Temple and Lehmann bounds for a sum of two powers in the g wave

In the continuum in three dimensions, H = −∇² + V(r) (ħ = 1, mass ½), with V(r) = r^(1/3) − 4/r. Bound the lowest level E with ℓ = 4, using N-term polynomials in r times r⁵ e^(−0.8r) or in r² times r⁵ e^(−0.06r²) as reduced radial functions. Errors are relative to the kinetic energy.

Bounds are rounded outwards (lower ones down, upper ones up), and Temple's parameter ρ is rounded down. Errors and the gap come from the printed numbers.

Temple's bound, E ≥ ⟨H⟩ − σ²/(ρ − ⟨H⟩) with σ² = ⟨H²⟩ − ⟨H⟩², follows from (H − E)(H − ρ) ≥ 0. It needs a ρ above ⟨H⟩ and no higher than the rest of this sector's spectrum. Interval arithmetic shows V ≥ 2.646 − 9.17/r. That Coulomb potential, a constant plus −b/r with b = 9.17, adds −b²/(2n + 10)² to that constant for n nodes. It therefore has its second level at 2.646 − (9.17/12)² ≈ 2.0620, so take ρ = 2.06. For reference, node counting gives 1.877379003 < E < 1.877379004, with a kinetic energy near 0.630. The tables give the N-term Ritz upper bound, that state's variance and Temple bound, and Lehmann's lower bound. Brackets give errors from the middle of the node count's interval.

For u = r⁵ e^(−0.8r), Hu/u = 4/r − 0.64 + r^(1/3). ⟨1/r⟩ = 4/25 = 0.16 and ⟨r^(1/3)⟩ ≈ 1.882276, so ⟨H⟩ ≈ 1.882276. The square is 16/r² − 5.12/r + 8/r^(2/3) + 0.4096 − 1.28r^(1/3) + r^(2/3), so ⟨H²⟩ ≈ 0.45511111 − 0.81920000 + 2.33159348 + 0.40960000 − 2.40931327 + 3.57946775 ≈ 3.5472591 and σ² ≈ 0.0042962. Temple subtracts 0.0042962/0.17772 ≈ 0.02417.
With u normalized and ru added, the matrices of 1, H and H² are S ≈ [[1, 6.875], [6.875, 51.5625]], H ≈ [[1.88228, 12.9328], [12.9328, 98.2736]] and G ≈ [[3.54726, 24.3319], [24.3319, 187.683]]. From the unrounded entries, Ritz's equation is λ² − 4.073331λ + 4.124155 ≈ 0. Lehmann's bound, the best Temple bound in the span, is the root below ρ of det(G − ρH − λ(H − ρS)), here λ² − 4.327872λ + 4.595185 ≈ 0.
N | Ritz | its σ² | its Temple bound | Lehmann
1 | 1.8823 (0.78%) | 0.00430 | 1.858 (3.1%) | 1.858 (3.1%)
2 | 1.8823 (0.78%) | 0.00401 | 1.859 (2.9%) | 1.8682 (1.5%)
3 | 1.87766 (0.045%) | 0.000192 | 1.87660 (0.12%) | 1.87677 (0.097%)
4 | 1.877427 (0.0076%) | 0.000108 | 1.87683 (0.087%) | 1.87703 (0.055%)
6 | 1.87737947 (0.000074%) | 5.56×10⁻⁷ | 1.8773764 (0.00041%) | 1.8773764 (0.00041%)
8 | 1.877379049 (7.2×10⁻⁶%) | 1.38×10⁻⁷ | 1.87737829 (0.00011%) | 1.87737858 (0.000067%)
At N = 8 (80 ms), the Ritz state's innermost 1% of probability carries 62% of σ², and its outermost 1% carries 19%. The node count's ρ = 2.154 would take Lehmann's bound to 1.87737875 (0.000040%).

For u = r⁵ e^(−0.06r²), Hu/u = −4/r + 1.32 + r^(1/3) − 0.0144r². ⟨1/r⟩ = 256√3/(1575√π) ≈ 0.1588346, ⟨r^(1/3)⟩ ≈ 1.867557 and ⟨r²⟩ = 275/6 ≈ 45.83333, so ⟨H⟩ ≈ 1.892219. The square is 16/r² − 10.56/r − 8/r^(2/3) + 1.7424 + 2.64r^(1/3) + r^(2/3) + 0.1152r − 0.038016r² − 0.0288r^(7/3) + 0.00020736r⁴, so ⟨H²⟩ ≈ 0.426667 − 1.677293 − 2.332600 + 1.742400 + 4.930351 + 3.506518 + 0.762406 − 1.742400 − 2.539878 + 0.514800 ≈ 3.590971 and σ² ≈ 0.010478. Temple subtracts 0.010478/0.16778 ≈ 0.06245.
Adding r²u gives S ≈ [[1, 45.8333], [45.8333, 2482.64]], H ≈ [[1.89222, 86.4678], [86.4678, 4801.88]] and G ≈ [[3.59097, 163.506], [163.506, 9350.95]]. From the unrounded entries, Ritz's equation is λ² − 4.11934λ + 4.21403 ≈ 0. Lehmann's is λ² − 4.24421λ + 4.41837 ≈ 0.
N | Ritz | its σ² | its Temple bound | Lehmann
1 | 1.8923 (2.4%) | 0.0105 | 1.829 (7.7%) | 1.829 (7.7%)
2 | 1.892 (2.3%) | 0.0103 | 1.830 (7.5%) | 1.830 (7.5%)
3 | 1.8792 (0.29%) | 0.00277 | 1.863 (2.3%) | 1.866 (1.8%)
4 | 1.8791 (0.27%) | 0.00263 | 1.864 (2.1%) | 1.866 (1.8%)
6 | 1.87774 (0.057%) | 0.000922 | 1.8726 (0.76%) | 1.8732 (0.66%)
8 | 1.87749 (0.018%) | 0.000401 | 1.8752 (0.35%) | 1.8754 (0.31%)
At N = 8 (90 ms), the Ritz state's innermost 1% of probability carries 61% of σ², and its outermost 1% carries 6%.

With ρ = 2.06, the tables give at best 1.87737858 ≤ E ≤ 1.877379049, a gap of 0.000074%.